Bose–Bose mixture on the ABAB chain at filling 3/4 + 1/4

Each site of the infinite ABAB chain (sites of two types alternate) holds any number of bosons a and b, with n = n_a + n_b. An A site (1/2 of all) has 2 neighbours, and a B site has 2 neighbours.
H = −Σ_⟨ij⟩ K_ij + Σ u_i, with K_ij = a_i†a_j + b_i†b_j + h.c. and u = ¾n_a(n_a − 1) + ¾n_b(n_b − 1) + (3/8)n_a n_b, to which B sites add ¼n.
Bound e, the lowest energy per site at mean density ⟨n_a⟩ = 3/4 and ⟨n_b⟩ = 1/4.

Bounds and percentage ranges are rounded outwards (lower ends down, upper ends up), and the tail's coefficients down. Gaps and other percentages come from the printed numbers.

Anderson's bound writes H as a sum of overlapping cluster Hamiltonians h, each at least its lowest level. A chemical potential handles the density: replacing u by v = u + 1.1n_a + 1.6n_b shifts e by 1.225. Each h conserves N = Σ n, so small N can be diagonalized (levels at or near the minimum are rounded down, to certified floors). For the tail of large N, h is bounded by a sum of one-site floors, since ±K_ij ≤ n_i + n_j, and minimizing over the composition gives u ≥ (15/32)n² − ¾n before the shift on B. Of the coefficients of n_a and n_b, the lower is used for n.
A bond, from A to B, has h = −K₁₂ + ½v₁ + ½v₂. On |0, a²⟩, |a, a⟩, |a², 0⟩ it is [2.1, −√2, 0; −√2, 1.225, −√2; 0, −√2, 1.85]. For N = 0…5 the lowest levels, with their (N_a, N_b), are 0, −0.389 (1, 0), −0.4375 (2, 0), −0.392 (2, 1), −0.004 (2, 2), 0.492 (3, 2). For whole n the floor is 0.23437n² − 0.825n ≥ 0.6n − 2.16567 on A and 0.23437n² − 0.7n ≥ 0.6n − 1.79067 on B, so h ≥ 0.6N − 3.95634, which is at least −0.3564 from N = 6 on. So e ≥ −1.225 − 0.4375 ≥ −1.663.

For the star of bonds around an A site, let h be 0.3u + 0.19n_a + 0.34n_b at the centre, plus the mean of 0.14u + 0.26n_a + 0.39n_b − 0.44K over its 2 neighbours. For N = 0…6 the lowest levels, with their (N_a, N_b), are 0, −0.143 (1, 0), −0.204 (2, 0), −0.2056 (3, 0), −0.192 (3, 1), −0.126 (4, 1), −0.041 (4, 2), and none is below 0.087 from there to N = 10. For whole n the floor is 0.14062n² − 0.475n ≥ 0.2n − 0.78752 on the centre and 0.032812n² − 0.125n ≥ 0.2n − 0.8047 on each of 2 tips, so h ≥ 0.2N − 2.39692, which is at least −0.197 from N = 11 on.
For the star of bonds around a B site, let h be 0.86u + 0.67n_a + 1.16n_b at the centre, plus the mean of 0.7u + 0.74n_a + 1.21n_b − 1.56K over its 2 neighbours. For N = 0…6 the lowest levels, with their (N_a, N_b), are 0, −0.505 (1, 0), −0.777 (2, 0), −0.8329 (3, 0), −0.829 (3, 1), −0.624 (3, 2), −0.35 (4, 2), and none is below 0.117 from there to N = 10. For whole n the floor is 0.40312n² − 1.32n ≥ 0.6n − 2.22752 on the centre and 0.16406n² − 0.6725n ≥ 0.6n − 2.46504 on each of 2 tips, so h ≥ 0.6N − 7.1576, which is at least −0.5576 from N = 11 on.
The stars add up to H with u replaced by u + 0.93n_a + 1.55n_b, so e ≥ −1.085 + 1/2 × (−0.2056) + 1/2 × (−0.8329) ≥ −1.605.

Trial states bound e from above. The best Gutzwiller product of one-site states that was found has probabilities P(0), P(1), … ≈ 0.282, 0.448, 0.217, 0.047, 0.006, <0.001, … with |⟨a⟩| = 0.86 and |⟨b⟩| = 0.51 on A, and 0.326, 0.442, 0.190, 0.038, 0.004, <0.001, … with |⟨a⟩| = 0.83 and |⟨b⟩| = 0.48 on B. From its unrounded amplitudes, on-site energy 0.4721 and hopping −1.9218 give e ≤ −1.449. Products of clusters of 2 sites, holding 1/2 of the bonds, give −1.466. Matrix-product states of bond dimension 2, 4 and 8 give −1.497, −1.510 and −1.514.

In the table, a cluster's bonds first have equal weights within a class, each with its share of its ends. Then each u, n_a, n_b and bond gets its own weight. The chemical potential is optimized for every entry. Sectors up to the listed N are certified one by one, on symmetric states, which hold the lowest level by Perron–Frobenius. Gaps from the reweighted bounds to −1.514 are relative to T = 1.93, the size of the hopping energy in the matrix-product state.
clusters | sites | N ≤ | states in the largest sector | e ≥ (equal) | e ≥ (reweighted) | gap | seconds
bonds | 2 | 18 | 100 | −1.663 | −1.663 | 7.7% | 1
stars | 3, 3 | 10 | 225 | −1.608 | −1.604 | 4.7% | 2
4 consecutive sites | 4 | 15 | 19800 | −1.586 | −1.581 | 3.5% | 28

Once averaged over the lattice's symmetries, a state has the same ⟨n⟩, ⟨u⟩ and ⟨K⟩ throughout each class, and reweighting exploits that. The optimum of the equally weighted 4 consecutive sites has these uncertified averages:
part | averages | its best share of the class's u or K
α: 1 B site of degree 1 | ⟨n⟩ = 0.95, ⟨u⟩ = 0.44 | 0.05
β: 1 A site of degree 2 | ⟨n⟩ = 1.05, ⟨u⟩ = 0.28 | 0.76
γ: 1 B site of degree 2 | ⟨n⟩ = 0.95, ⟨u⟩ = 0.47 | 0.95
δ: 1 A site of degree 1 | ⟨n⟩ = 1.05, ⟨u⟩ = 0.25 | 0.24
1 bond α–β | ⟨K⟩ = 1.96 | 0.18
1 bond β–γ | ⟨K⟩ = 1.94 | 0.50
1 bond γ–δ | ⟨K⟩ = 1.96 | 0.32
After reweighting, ⟨u⟩ = 0.47 on B sites, ⟨u⟩ = 0.28 on A sites and ⟨K⟩ = 1.95 on bonds. Leaving the weights of n, of u or of the bonds unoptimized gives −1.582, −1.585 or −1.584. With all weights free, also making equivalent sites agree on every P(n) up to n = 4 adds nothing visible. At the reweighted optimum (−1.581) the 4-site cluster has N = 4. Thus −1.581 ≤ e ≤ −1.514, and the Gutzwiller bound is too high by 3.3% to 6.9% of T.

With the hopping scaled by s, using reweighted stars:
s | e ≥ | Gutzwiller e ≤
1/4 | −0.182 | −0.096
1/2 | −0.636 | −0.513
3/4 | −1.115 | −0.973
5/4 | −2.097 | −1.933
3/2 | −2.592 | −2.421
2 | −3.585 | −3.404
As e is concave in s, the true hopping energy at s = 1 is at least (−3.585 + 1.514)/1 = −2.071 and at most (−1.514 + 0.182)/0.75 = −1.776.